Anharmonic zero-point energy of singlet FCI

In dimensionless normal coordinates q ∈ ℝ³, without rotational and Coriolis terms, model singlet FCI by H = Σωᵢ(pᵢ² + qᵢ²)/2 + V₃ + V₄ + 0.06Σqᵢ⁶, with pᵢ = −i∂ᵢ. In cm⁻¹, ω₁ = 1185 (C–F stretch), ω₂ = 577 (mixed) and ω₃ = 282 (mixed), and

V₃ = −91q₁³ + 24q₁²q₂ + 41q₁q₂² − 28q₁q₂q₃ − 17q₂³ − 26q₂²q₃ − 10q₂q₃² − 8.9q₃³,
V₄ = 9q₁⁴ − 13q₁²q₂² + 13q₁²q₂q₃ − 2.3q₁²q₃² + 1.2q₂⁴ + 3.5q₂²q₃² + 0.3q₃⁴.

These are the leading terms, rounded, of a fit to B3LYP/def2-TZVPP gradients, and the sextic wall is added by hand. Bound the lowest eigenvalue E. All claims are about this model, not about experiment.

Bounds, including any figure marked "at least", are rounded outwards (lower ones down, upper ones up), and the threshold for t is rounded up. Widths and percentages come from the printed numbers.

The wall is needed. Without it, the potential along q = t(1, −1, 0) is 881t² − 57t³ − 2.8t⁴, negative beyond t = 10.3, so a wave packet moved out there has arbitrarily low energy.

The harmonic ground state has energy 1022, plus ¾(9 + 1.2 + 0.3) + ¼(−13 − 2.3 + 3.5) = 4.925 from V₄ and 0.3375 from the wall. So E ≤ 1027.2625. At second order, V₃'s mean slopes lower this by 116²/2370 + 18.5²/1154 + 26.35²/564 = 7.205, and its three-quantum states by 2.359 (1.747 from q₁³). The result, 1017.699, is no bound.

For polynomials Wᵢ(q), ‖(∂ᵢ + Wᵢ)ψ‖² ≥ 0 says that pᵢ² ≥ ∂ᵢWᵢ − Wᵢ². So E ≥ L if the potential plus Σωᵢ(∂ᵢWᵢ − Wᵢ²)/2 − L is a sum of squares. A semidefinite program finds W and a Gram matrix of size 20, which are then made exact and checked. The slack is the distance from L to the best upper bound, 1017.965, relative to the 9.30 by which the harmonic state lies above that.

terms in Wᵢ | coefficients | L | slack | time
linear | 12 | 684.6 | 3580% | 100 ms
linear, and qᵢ², qᵢ³ | 18 | 964.8 | 572% | 90 ms
any quadratic (without qᵢ³) | 30 | 886.8 | 1410% | 100 ms
cubic in qᵢ and one other mode | 48 | 1009.2 | 94% | 100 ms
any cubic | 60 | 1017.29 | 7.3% | 200 ms

Ritz's method gives E ≤ 1020.20 with up to 2 quanta (10 states), 1017.975 with up to 4 quanta (35 states) and 1017.965 with up to 6 quanta (84 states). Up to 14 quanta change none of these digits.

The last certificate's largest terms are

W₁ ≈ 0.999q₁ − 0.076q₁² − 0.067 + 0.016q₂² + 0.012q₁q₂
W₂ ≈ q₂ + 0.037q₁q₂ − 0.035q₂q₃ − 0.029q₂² − 0.021
W₃ ≈ 0.998q₃ − 0.066 − 0.031q₃² − 0.019q₂² − 0.017q₁q₂

To first order, −91q₁³ calls for 3·(−91)/3555 = −0.077 as the coefficient of q₁² in W₁; the optimum has −0.076. The dual program is a relaxation: it minimizes the energy over moments of q that obey just these inequalities. The next table gives the fall in L when one Wᵢ alone is kept linear, and uncertified moments for linear W / cubic W / the best Ritz state.

mode | loss | ⟨q⟩ | ⟨q²⟩ | ⟨q⁴⟩
1 (1185) | 130 | 0.025 / 0.098 / 0.097 | 0.739 / 0.519 / 0.517 | 40.70 / 0.68 / 0.82
2 (577) | 24 | −0.050 / 0.031 / 0.031 | 0.946 / 0.504 / 0.504 | 37.04 / 0.76 / 0.76
3 (282) | 9.3 | 0.105 / 0.093 / 0.093 | 0.912 / 0.512 / 0.511 | 26.05 / 0.78 / 0.79

Of the first row's slack, the second row (one-mode terms) removes 84%, and the fourth (those and pairs of modes) 97%. For this model of singlet FCI, 1017.29 ≤ E ≤ 1017.965, a width of 0.066% of E. The harmonic value 1022 is too high by at least 4.0, and the second-order one is not excluded. With the wall raised from 0.06, the same methods give [1017.96, 1018.71] (width 0.75) at 0.18 and [1019.5, 1021.3] (width 1.8) at 0.6.

Gaps and ratios use the printed bounds unless stated. Intermediate decimals and uncertified values are each rounded from full precision. The final lower bound is the row 'any cubic', and needs its whole certificate, not just the terms printed.